Order of two Bloch levels at Z in a tetragonal lattice with space group P4/mbm

A particle in the infinite continuum has H = −∇² + V, with

V = C₁ − 1.5 C₂
C₁ = sin 2x sin y − sin x sin 2y
C₂ = cos 2x cos z + cos 2y cos z

The coordinates are the phases bᵢ·r of the cell's reciprocal basis, so ∇² = ∂x² + ∂y² + 1.5∂z², with energies in units of ħ²b₁²/2m. Reciprocal vectors G = (h, j, l) have integer entries, and |G|² = h² + j² + 1.5l².

At Bloch vector k = (0, 0, 1/2), sector A is even under (x, y, z) → (−x + π, y + π, z) and (−y + π, −x + π, z), and odd under (x, y, −z). Sector B is even under (−x + π, y + π, z), (−y + π, −x + π, z) and (x, y, −z). Bound their lowest levels, E_A and E_B, and Δ = E_B − E_A.

Bounds are rounded outwards (lower ones down, upper ones up). Percentages, and bounds on Δ for this V, come from the printed numbers.

Term by term V ≥ −(1×2 + 1.5×2) = −5, and subdividing the cell proves V ≥ v = −3.57.

Sector A has symmetrized waves of kinetic energy 0.375, 2.375, 3.375, …, of which eleven are needed.

function | kinetic energy t | mean square
f₁ = sin(z/2) | 0.375 | 1/2
f₂ = sin(3z/2) | 3.375 | 1/2
f₃ = cos 2x sin(z/2) + cos 2y sin(z/2) | 4.375 | 1/2
f₄ = sin 2x sin y sin(z/2) − sin x sin 2y sin(z/2) | 5.375 | 1/4
f₅ = cos 2x sin(3z/2) + cos 2y sin(3z/2) | 7.375 | 1/2
f₆ = cos 2x cos 2y sin(z/2) | 8.375 | 1/8
f₇ = cos 2x cos 2y sin(3z/2) | 11.375 | 1/8
f₈ = sin 3x sin 2y sin(z/2) − sin 2x sin 3y sin(z/2) | 13.375 | 1/4
f₉ = cos 4x sin(z/2) + cos 4y sin(z/2) | 16.375 | 1/2
f₁₀ = sin 4x sin y sin(z/2) − sin x sin 4y sin(z/2) | 17.375 | 1/4
f₁₁ = cos 4x sin(3z/2) + cos 4y sin(3z/2) | 19.375 | 1/2

C₁f₁ = f₄
C₂f₁ = −(1/2) f₃ + (1/2) f₅
Vf₁ = 0.75 f₃ + f₄ − 0.75 f₅
C₁f₃ = −(1/2) f₄ − (1/2) f₈ + (1/2) f₁₀
C₂f₃ = −(1/2) f₁ + (1/2) f₂ − f₆ + f₇ − (1/4) f₉ + (1/4) f₁₁
Vf₃ = 0.75 f₁ − 0.75 f₂ − 0.5 f₄ + 1.5 f₆ − 1.5 f₇ − 0.5 f₈ + 0.375 f₉ + 0.5 f₁₀ − 0.375 f₁₁

So f₁ has energy θ = 0.375, and squared couplings (after normalization) w₃ = 0.75² = 0.5625, w₄ = 1²/2 = 0.5 and w₅ = 0.75² = 0.5625. Orthogonal to f₁ and f₃, H ≥ t + v ≥ 2.375 − 3.57 = −1.195. So E = −1.2 is a lower bound if the Schur complement of H − E on f₁ and f₃ is nonnegative. Each other function lowers that by at most the product of its couplings over t + v − E, which leaves 1/2 × [[a, b], [b, c]], with
a = 1.575 − 0.5/3.005 − 0.5625/5.005 ≥ 1.296
c = 5.575 − 0.5625/1.005 − 0.125/3.005 − 0.5625/6.005 − 0.5625/9.005 − 0.125/11.005 − 0.140625/14.005 − 0.125/15.005 − 0.140625/17.005 ≥ 4.779
|b| = |0.75 + 0.25/3.005| ≤ 0.834
As a > 0 and ac ≥ b², E_A ≥ −1.2. From above, f₁ + u f₃ has energy (0.375 + 1.5 u + 4.375 u²)/(1 + u²), and u = −0.18 gives E_A ≤ 0.24.

Sector B starts at t = 0.375, 2.375, 3.375, …, of which eleven are needed.

function | t | mean square
g₁ = cos(z/2) | 0.375 | 1/2
g₂ = cos(3z/2) | 3.375 | 1/2
g₃ = cos 2x cos(z/2) + cos 2y cos(z/2) | 4.375 | 1/2
g₄ = sin 2x sin y cos(z/2) − sin x sin 2y cos(z/2) | 5.375 | 1/4
g₅ = cos 2x cos(3z/2) + cos 2y cos(3z/2) | 7.375 | 1/2
g₆ = cos 2x cos 2y cos(z/2) | 8.375 | 1/8
g₇ = cos 2x cos 2y cos(3z/2) | 11.375 | 1/8
g₈ = sin 3x sin 2y cos(z/2) − sin 2x sin 3y cos(z/2) | 13.375 | 1/4
g₉ = cos 4x cos(z/2) + cos 4y cos(z/2) | 16.375 | 1/2
g₁₀ = sin 4x sin y cos(z/2) − sin x sin 4y cos(z/2) | 17.375 | 1/4
g₁₁ = cos 4x cos(3z/2) + cos 4y cos(3z/2) | 19.375 | 1/2

C₁g₁ = g₄
C₂g₁ = (1/2) g₃ + (1/2) g₅
Vg₁ = −0.75 g₃ + g₄ − 0.75 g₅
C₁g₃ = −(1/2) g₄ − (1/2) g₈ + (1/2) g₁₀
C₂g₃ = (1/2) g₁ + (1/2) g₂ + g₆ + g₇ + (1/4) g₉ + (1/4) g₁₁
Vg₃ = −0.75 g₁ − 0.75 g₂ − 0.5 g₄ − 1.5 g₆ − 1.5 g₇ − 0.5 g₈ − 0.375 g₉ + 0.5 g₁₀ − 0.375 g₁₁

Here θ = 0.375, and w₃ = 0.75² = 0.5625, w₄ = 1²/2 = 0.5 and w₅ = 0.75² = 0.5625. Keeping g₁ and g₃, with E = −1.2 below 2.375 − 3.57:
a = 1.575 − 0.5/3.005 − 0.5625/5.005 ≥ 1.296
c = 5.575 − 0.5625/1.005 − 0.125/3.005 − 0.5625/6.005 − 0.5625/9.005 − 0.125/11.005 − 0.140625/14.005 − 0.125/15.005 − 0.140625/17.005 ≥ 4.779
|b| = |−0.75 + 0.25/3.005| ≤ 0.667
As a > 0 and ac ≥ b², E_B ≥ −1.2. From above, g₁ + u g₃ has energy (0.375 − 1.5 u + 4.375 u²)/(1 + u²), and u = 0.18 gives E_B ≤ 0.24.

So far −1.44 ≤ Δ ≤ 1.44, which leaves the order open. Now let P project on a sector's n functions of least kinetic energy, listed above or not. Ritz's upper bound ignores the rest. Schur's lower bound keeps the couplings to them, but lowers V to −3.57 among them. Aronszajn's lowers W = V + 3.57 ≥ 0 to WP(PWP)⁻¹PW, and also bounds the second level, which Temple's inequality needs.

sector | n | Ritz (upper) | Schur | Aronszajn | Temple | (upper − best lower)/splitting | time
A | 1 | 0.38 | −1.20 | −1.20 | no bound | 3187% | 4 ms
A | 3 | 0.38 | −0.48 | −0.33 | −1.93 | 1432% | 5 ms
A | 7 | 0.042 | 0.017 | 0.020 | −0.018 | 44% | 4 ms
A | 16 | 0.0298 | 0.0255 | 0.0256 | 0.0079 | 8.5% | 6 ms
A | 38 | 0.026248 | 0.026229 | 0.026230 | 0.026063 | 0.036% | 9 ms
A | 84 | 0.02623158 | 0.02623153 | 0.02623153 | 0.02623100 | 0.00010% | 18 ms
B | 1 | 0.38 | −1.20 | −1.20 | no bound | 3187% | 4 ms
B | 3 | 0.38 | −0.48 | −0.33 | −2.57 | 1432% | 5 ms
B | 7 | 0.087 | 0.069 | 0.071 | −0.008 | 32% | 5 ms
B | 16 | 0.0781 | 0.0752 | 0.0753 | 0.0467 | 5.6% | 6 ms
B | 38 | 0.075821 | 0.075807 | 0.075807 | 0.075542 | 0.028% | 7 ms
B | 84 | 0.07580864 | 0.07580861 | 0.07580861 | 0.07580768 | 6.1×10⁻⁵% | 15 ms

Hence 0.04957703 ≤ Δ ≤ 0.04957711, and A is lower. Among all the levels at this k (uncertified), E_A is band 1 and E_B is band 2.

First-order perturbation theory gives Δ = 0, missing the splitting. Second order gives 0.375 − 0.5625/4 − 0.5/5 − 0.5625/7 ≈ 0.054 for A, which is provably too high, by about 56% of |Δ|. For B it gives 0.375 − 0.5625/4 − 0.5/5 − 0.5625/7 ≈ 0.054, which is provably too low, by about 44% of |Δ|.

With λV in place of V, second order predicts Δ ≈ 0 at every λ.

λ | certified Δ
−1 | [−0.0496, −0.0495]
0.25 | [0.000817, 0.000818]
0.5 | [0.00647, 0.00648]
1 | [0.0495, 0.0496]
2 | [0.316, 0.317]
4 | [1.18, 1.19]